Three proposed lower bounds for three attracting masses, 2, 5 and 7

In the 3D continuum (ħ = 1), three particles with masses 2, 5 and 7 have
H = p₁²/4 + p₂²/10 + p₃²/14 − 2/r₁₂ − 3/r₁₃ − 5/r₂₃.
E is the bottom of the spectrum at zero total momentum.
Test these claims.
(a) Replace each −g/r by its tangent in r², −3g/(2d) + gr²/(2d³), with g/d³ = 20mᵢmⱼ. All six modes then have frequency √280, so E ≥ 3√280 − 1.5·(800^(1/3) + 2520^(1/3) + 17500^(1/3)).
(b) E is concave in the inverse masses and couplings, so they may be replaced by their means, 59/210 and 10/3. Hall and Post's bound then gives E ≥ −(9/8)·(10/3)²/(59/210).
(c) Pair 23 has at least −875/24, and particle 1, with reduced mass 12/7, is bound best when the pair is one point, so E ≥ −875/24 − (12/7)·5²/2.

Final and intermediate bounds are rounded outwards (lower ones down, upper ones up) unless marked otherwise, with their coefficients rounded in the safe direction. Gaps come from the printed bounds.

1. A trial state. Any state's mean energy bounds E from above. Put r₁₂ = x + y, r₁₃ = x + z, r₂₃ = y + z, with volume r₁₂r₁₃r₂₃ dx dy dz. For the weight exp(−αx − βy − γz), let Π = αβγ. In units of 1/Π³, the overlap (the integral of 1) is 2(α + β + γ)(αβ + αγ + βγ) − 4Π, and the integral of 1/r₁₂ is 2α²β² + (α + β + γ)Π. By parts, ψ = e^(−F) has ⟨p²⟩ = ⟨∇²F⟩/2. Take ψ = exp(−r₁₂ − 3r₁₃/2 − 9r₂₃/2).
ψ² has (α, β, γ) = (5, 11, 12), Π = 660 and overlap 2·28·247 − 4·660 = 11192. 1/r₁₂ gives 2·55² + 18480 = 24530, 1/r₁₃ gives 2·60² + 18480 = 25680 and 1/r₂₃ gives 2·132² + 18480 = 53328.
Then p₁² gives 24530 + (3/2)·25680 = 63050, p₂² gives 24530 + (9/2)·53328 = 264506 and p₃² gives (3/2)·25680 + (9/2)·53328 = 278496. The kinetic energy is (1/4)·63050 + 0.1·264506 + (1/14)·278496 = 4347397/70 and the net attraction is 2·24530 + 3·25680 + 5·53328 = 392740.
Multiplying the exponents by λ gives ⟨H⟩ ≤ 5.5492λ² − 35.091λ. At λ ≈ 3.162, E ≤ −35.091²/(4·5.5492) ≤ −55.47.

2. A bound that holds. Each of these momenta is conjugate to its pair's separation, and is squared using p₁ + p₂ + p₃ = 0:
k₁₂ = 5p₁/6 − p₂/6, k₁₂² = 5p₁²/6 + p₂²/6 − 5p₃²/36
k₁₃ = 0.9p₁ − p₃/10, k₁₃² = 0.9p₁² − 0.09p₂² + p₃²/10
k₂₃ = 0.58p₂ − 0.42p₃, k₂₃² = −0.2436p₁² + 0.58p₂² + 0.42p₃²
The kinetic energy is at least 0.133k₁₂² + 0.199k₁₃² + 0.165k₂₃², term by term:
p₁²: (5/6)·0.133 + 0.9·0.199 − 0.2436·0.165 ≤ 1/4
p₂²: (1/6)·0.133 − 0.09·0.199 + 0.58·0.165 ≤ 0.1
p₃²: −(5/36)·0.133 + 0.1·0.199 + 0.42·0.165 ≤ 1/14
As ak² − g/r ≥ −g²/(4a), E ≥ −(4/0.133 + 9/0.199 + 25/0.165)/4 ≥ −56.71.

3. The claims.
(a) comes to −23.09 (rounded down), and is false: the trial state lies at least 32.38 below it. −1/r is concave in r², so its tangents lie above it, and the number is an upper bound.
(b) comes to −44.50 (rounded down), and is false: the trial state lies at least 10.97 below it. Concavity runs the other way: the symmetric system is the mean of the six relabellings of this one, so its energy is at least E.
(c) comes to −57.89 (rounded down), and is sound. In Jacobi coordinates the kinetic energy has no cross term, and at fixed r₂₃ the outer part can be shared as 2 : 3 between two atoms.

Result: −56.71 ≤ E ≤ −55.47. Relative to the trial state's total binding, 55.47, the gaps are 2.2% (shared kinetic energy) and 4.4% (claim (c)).